Conserved strings in an Ising–XXZ model on a tree of six sites

Each site has a spin ½ with Pauli matrices X, Y, Z, and a string is a product of these. Find the lowest eigenvalue E₀, and the next, of
  (a) H = −Z₁Z₂ − 4Z₂Z₃ − Z₃Z₄ − Z₄Z₅ − Z₄Z₆ + 4X₄X₆ + 4Y₄Y₆ + 4X₁X₂ + 4Y₁Y₂
  (b) H = 2Z₁Z₂ + 2Z₂Z₃ + 2Z₃Z₄ + 2Z₄Z₅ + 2Z₄Z₆ + 3X₄X₆ + 3Y₄Y₆ + 3X₁X₂ + 3Y₁Y₂
  (c) H = −2Z₁Z₂ − 2Z₂Z₃ − 2Z₃Z₄ − 2Z₄Z₅ − 2Z₄Z₆ + X₁X₂ + Y₁Y₂ + X₄X₆ + Y₄Y₆
  (d) H = −Z₁Z₂ − Z₂Z₃ − Z₃Z₄ − Z₄Z₅ − Z₄Z₆ + X₄X₅ + Y₄Y₅ + X₁X₂ + Y₁Y₂

Lower bounds are rounded down. Percentages come from the rounded numbers as printed.

(a) A sum Σ aP of mutually anticommuting strings squares to Σ a², so it is at least −√(Σ a²). Splitting the terms into such groups,
  4Y₁Y₂ − 4Z₂Z₃ ≥ −√(16 + 16) = −4√2
  −Z₃Z₄ + 4X₄X₆ ≥ −√(1 + 16) = −√17
  −Z₄Z₅ + 4Y₄Y₆ ≥ −√(1 + 16) = −√17
  4X₁X₂ − Z₁Z₂ − Z₄Z₆ ≥ −6 (term by term)
and E₀ ≥ −6 − 4√2 − 2√17 ≥ −19.9031.

The independent strings q₁ = Z₁Z₂, q₂ = Z₃Z₅ and q₃ = Z₄Z₆ commute with each other and with every term, so each can be set to ±1. Since Z₄Z₅ = q₂·Z₃Z₄, Y₄Y₆ = −q₃·X₄X₆, Y₁Y₂ = −q₁·X₁X₂, Z₁Z₂ = q₁, Z₄Z₆ = q₃,
  H = −q₁ − q₃ − 4Z₂Z₃ + (4 − 4q₁)X₁X₂ + (−1 − q₂)Z₃Z₄ + (4 − 4q₃)X₄X₆.
Here Z₂Z₃ and X₁X₂ anticommute, and Z₃Z₄ and X₄X₆ anticommute, while the two groups commute. In a sector both groups and their product are traceless, so each gives a square root with either sign.

Each row is a sector. Its lowest level is the constant, if any, minus the length of each vector of coefficients.
q₁ q₂ q₃ | constant | coefficients of Z₂Z₃, X₁X₂ | coefficients of Z₃Z₄, X₄X₆ | lowest level
+ + + | −2 | (−4, 0) | (−2, 0) | −8
+ + − | 0 | (−4, 0) | (−2, 8) | −4 − 2√17 ≈ −12.246
+ − + | −2 | (−4, 0) | (0, 0) | −6
+ − − | 0 | (−4, 0) | (0, 8) | −12
− + + | 0 | (−4, 8) | (−2, 0) | −2 − 4√5 ≈ −10.944
− + − | 2 | (−4, 8) | (−2, 8) | 2 − 4√5 − 2√17 ≈ −15.190
− − + | 0 | (−4, 8) | (0, 0) | −4√5 ≈ −8.944
− − − | 2 | (−4, 8) | (0, 8) | −6 − 4√5 ≈ −14.944

Each choice of the q's and of the roots' signs holds two states. So E₀ = 2 − 4√5 − 2√17 ≈ −15.1905, with two states. The next level is −6 − 4√5, and the gap is −8 + 2√17 ≈ 0.2462. The first bound was 31% too low.

(b) Grouping the terms,
  3Y₁Y₂ + 2Z₂Z₃ ≥ −√(9 + 4) = −√13
  2Z₃Z₄ + 3X₄X₆ ≥ −√(4 + 9) = −√13
  2Z₄Z₅ + 3Y₄Y₆ ≥ −√(4 + 9) = −√13
  3X₁X₂ + 2Z₁Z₂ + 2Z₄Z₆ ≥ −7 (term by term)
and E₀ ≥ −7 − 3√13 ≥ −17.8167.

As before,
  H = 2q₁ + 2q₃ + 2Z₂Z₃ + (3 − 3q₁)X₁X₂ + (2 + 2q₂)Z₃Z₄ + (3 − 3q₃)X₄X₆.

q₁ q₂ q₃ | constant | coefficients of Z₂Z₃, X₁X₂ | coefficients of Z₃Z₄, X₄X₆ | lowest level
+ + + | 4 | (2, 0) | (4, 0) | −2
+ + − | 0 | (2, 0) | (4, 6) | −2 − 2√13 ≈ −9.211
+ − + | 4 | (2, 0) | (0, 0) | 2
+ − − | 0 | (2, 0) | (0, 6) | −8
− + + | 0 | (2, 6) | (4, 0) | −4 − 2√10 ≈ −10.325
− + − | −4 | (2, 6) | (4, 6) | −4 − 2√10 − 2√13 ≈ −17.536
− − + | 0 | (2, 6) | (0, 0) | −2√10 ≈ −6.325
− − − | −4 | (2, 6) | (0, 6) | −10 − 2√10 ≈ −16.325

Each choice of the q's and of the roots' signs holds two states. So E₀ = −4 − 2√10 − 2√13 ≈ −17.5357, with two states. The next level is −10 − 2√10, and the gap is −6 + 2√13 ≈ 1.2111. The first bound was 1.6% too low.

(c) Grouping the terms,
  Y₁Y₂ − 2Z₂Z₃ ≥ −√(1 + 4) = −√5
  −2Z₃Z₄ + X₄X₆ ≥ −√(4 + 1) = −√5
  −2Z₄Z₅ + Y₄Y₆ ≥ −√(4 + 1) = −√5
  X₁X₂ − 2Z₁Z₂ − 2Z₄Z₆ ≥ −5 (term by term)
and E₀ ≥ −5 − 3√5 ≥ −11.7083.

Since Z₄Z₅ = q₂·Z₃Z₄, Y₁Y₂ = −q₁·X₁X₂, Y₄Y₆ = −q₃·X₄X₆, Z₁Z₂ = q₁, Z₄Z₆ = q₃,
  H = −2q₁ − 2q₃ − 2Z₂Z₃ + (1 − q₁)X₁X₂ + (−2 − 2q₂)Z₃Z₄ + (1 − q₃)X₄X₆.

q₁ q₂ q₃ | constant | coefficients of Z₂Z₃, X₁X₂ | coefficients of Z₃Z₄, X₄X₆ | lowest level
+ + + | −4 | (−2, 0) | (−4, 0) | −10
+ + − | 0 | (−2, 0) | (−4, 2) | −2 − 2√5 ≈ −6.472
+ − + | −4 | (−2, 0) | (0, 0) | −6
+ − − | 0 | (−2, 0) | (0, 2) | −4
− + + | 0 | (−2, 2) | (−4, 0) | −4 − 2√2 ≈ −6.828
− + − | 4 | (−2, 2) | (−4, 2) | 4 − 2√2 − 2√5 ≈ −3.301
− − + | 0 | (−2, 2) | (0, 0) | −2√2 ≈ −2.828
− − − | 4 | (−2, 2) | (0, 2) | 2 − 2√2 ≈ −0.828

Each choice of the q's and of the roots' signs holds two states. So E₀ = −10, with two states. The next level is −4 − 2√2, and the gap is 6 − 2√2 ≈ 3.1716. The first bound was 17% too low.

(d) Grouping the terms,
  Y₁Y₂ − Z₂Z₃ ≥ −√(1 + 1) = −√2
  −Z₃Z₄ + X₄X₅ ≥ −√(1 + 1) = −√2
  Y₄Y₅ − Z₄Z₆ ≥ −√(1 + 1) = −√2
  X₁X₂ − Z₁Z₂ − Z₄Z₅ ≥ −3 (term by term)
and E₀ ≥ −3 − 3√2 ≥ −7.2427.

The independent strings q₁ = Z₁Z₂, q₂ = Z₄Z₅ and q₃ = Z₃Z₆ commute with each other and with every term, so each can be set to ±1. Since Z₄Z₆ = q₃·Z₃Z₄, Y₄Y₅ = −q₂·X₄X₅, Y₁Y₂ = −q₁·X₁X₂, Z₁Z₂ = q₁, Z₄Z₅ = q₂,
  H = −q₁ − q₂ − Z₂Z₃ + (1 − q₁)X₁X₂ + (−1 − q₃)Z₃Z₄ + (1 − q₂)X₄X₅.
Here Z₂Z₃ and X₁X₂ anticommute, and Z₃Z₄ and X₄X₅ anticommute, while the two groups commute. In a sector both groups and their product are traceless, so each gives a square root with either sign.

q₁ q₂ q₃ | constant | coefficients of Z₂Z₃, X₁X₂ | coefficients of Z₃Z₄, X₄X₅ | lowest level
+ + + | −2 | (−1, 0) | (−2, 0) | −5
+ + − | −2 | (−1, 0) | (0, 0) | −3
+ − + | 0 | (−1, 0) | (−2, 2) | −1 − 2√2 ≈ −3.828
+ − − | 0 | (−1, 0) | (0, 2) | −3
− + + | 0 | (−1, 2) | (−2, 0) | −2 − √5 ≈ −4.236
− + − | 0 | (−1, 2) | (0, 0) | −√5 ≈ −2.236
− − + | 2 | (−1, 2) | (−2, 2) | 2 − 2√2 − √5 ≈ −3.064
− − − | 2 | (−1, 2) | (0, 2) | −√5 ≈ −2.236

Each choice of the q's and of the roots' signs holds two states. So E₀ = −5, with two states. The next level is −2 − √5, and the gap is 3 − √5 ≈ 0.7639. The first bound was 45% too low.